Band bottom of a hexagonal array of quantum dots with space group P3̄m1

A particle in the infinite continuum has H = −∇²/(4π²) + V. The cell is spanned by two unit vectors 120° apart and a perpendicular one of length 1.6. With centres in fractional coordinates, V = −0.2 in balls of radius 0.25 centred at (1/3, 2/3, 1/3) and (2/3, 1/3, 2/3); and V = 0 elsewhere. Bound its least energy E₀.

Bounds are rounded outwards (lower ones down, upper ones up), and each term in a sum's upper bound is rounded up. Percentage widths come from the printed numbers.

The balls fill f = 2×(4π/3)×0.25³/(1.6×√3/2) ≈ 0.0944687 of the cell. So ⟨V⟩ ≈ −0.0188937, its variance is σ² ≈ 0.003422, and −0.2 ≤ E₀ ≤ −0.01889. Wave vectors are listed in the reciprocal basis, so exp(2πi G·r) is periodic for integers G = (h, j, l), and |G|² = (4/3)[h² + hj + j² + (75/256)l²]. The ground state is periodic, and every wave but the constant has kinetic energy t = |G|² ≥ 0.390625. Temple's bound is ⟨V⟩ − σ²/(0.390625 − 0.2 − ⟨V⟩) ≥ −0.0353. Capping all those t at 0.390625 lowers H to 0.390625 + V minus 0.390625 times the projector on the constant. So E is a lower bound if 0.390625 + V − E is positive, with harmonic mean at least 0.390625. At E = −0.03301 that mean is 1/(0.0944687/0.223635 + 0.9055313/0.423635) ≈ 0.390633.

The Fourier coefficients are V(G) = V f F S, where F = 3(sin x − x cos x)/x³ at x = 2π|G| × radius, and S is the mean of exp(−2πi G·r) over the centres. Let w sum |V(G)|² over a set of equivalent G, so that by Parseval the w total σ². Off the constant, H ≥ t − 0.2, so by the Schur complement any E below 0.190625 with Σ w/(t − 0.2 − E) ≤ ⟨V⟩ − E is a lower bound. Try E = −0.02113, with F and w calculated from unrounded values:

G | count | t | x | F | S | w | w/(t − 0.17887) ≤
(0, 0, 1) | 2 | 25/64 | 0.98 | 0.907 | −0.5 | 0.0001468 | 0.000694
(1, 0, 0) | 6 | 4/3 | 1.81 | 0.707 | −0.5 | 0.0002680 | 0.000233
(0, 0, 2) | 2 | 1.5625 | 1.96 | 0.664 | −0.5 | 7.87×10⁻⁵ | 0.000057
(1, 0, 1) | 6 | 331/192 | 2.06 | 0.634 | −0.5 | 0.0002155 | 0.000140
(0, 1, 1) | 6 | 331/192 | 2.06 | 0.634 | 1 | 0.0008620 | 0.000558
(1, 0, 2) | 6 | 139/48 | 2.67 | 0.446 | 1 | 0.0004252 | 0.000157
(0, 1, 2) | 6 | 139/48 | 2.67 | 0.446 | −0.5 | 0.000106 | 0.000040
(0, 0, 3) | 2 | 225/64 | 2.95 | 0.362 | 1 | 9.36×10⁻⁵ | 0.000029

The remaining 0.001226, or 36% of σ², has t ≥ 4 and adds at most 0.000321. The total, 0.002229, is under ⟨V⟩ − E ≥ 0.002236, so E₀ ≥ −0.02113, which beats −0.03301.

In real space, cut out a ball of radius 0.392 around each dot, with a free (Neumann) wall, which can only lower the energy. These don't overlap, and H ≥ 0 between them. At E = −0.05372 the radial solution sin(qr)/r has q ≈ 2.403, no node, and u′/u ≈ −0.4932 at r = 0.25. The outer solution, with decay rate 1.4563 and no slope at the wall, has the lower value −0.4935 there. Joined, they make a positive u with Hu ≥ Eu, so E₀ ≥ −0.05372, which is no better than −0.02113.

Now keep all waves below t = Λ, and write [g] for a function's matrix in them. Schur's bound subtracts ([V²] − [V]²)/(Λ − 0.2 − E) from [V]. Capping the kinetic energy at Λ replaces [V] by [1/(Λ + V − E)]⁻¹ − Λ + E, since a positive g is at least [1/g]⁻¹. Either way, E is a lower bound if t plus that matrix has no eigenvalue below E.

waves | Λ | Ritz (upper) | Schur | capped | width/(⟨V⟩ − E₀) | time
1 | 0.391 | −0.018 | −0.035 | −0.034 | 942% | 3 ms
23 | 2.90 | −0.02020 | −0.02099 | −0.02096 | 45% | 4 ms
43 | 4.39 | −0.02050 | −0.02079 | −0.02079 | 17% | 6 ms
135 | 8.85 | −0.02056 | −0.02067 | −0.02067 | 6.5% | 23 ms
391 | 52/3 | −0.020586 | −0.020623 | −0.020623 | 2.2% | 0.2 s
989 | 31.1 | −0.020593 | −0.020609 | −0.020609 | 0.94% | 2.0 s

So −0.020609 ≤ E₀ ≤ −0.020593. The table's percentages take ⟨V⟩ − E₀ as 0.0016993. From 135 waves on, the width falls about as Λ^−1.5. The Ritz state has kinetic energy 0.0018, and 11% of its weight in the balls, which fill 9.4%.

Second-order perturbation theory has Σw/t ≈ 0.000376 + 0.000201 + 0.000050 + 0.000125 + 0.000500 + 0.000147 + 0.000037 + 0.000027, plus at most 0.000307. Its energy, in [−0.02067, −0.02035], isn't placed on either side of E₀ by these bounds.

At other strengths:

V scaled by | ⟨V⟩ | capped, one wave | E₀ from 391 waves
−1 | 0.01889 | 0.01277 | [0.017393, 0.017423]
0.25 | −0.00472 | −0.00534 | [−0.004826, −0.004823]
1 | −0.01889 | −0.03301 | [−0.020623, −0.020586]
4 | −0.07557 | −0.47193 | [−0.11029, −0.10943]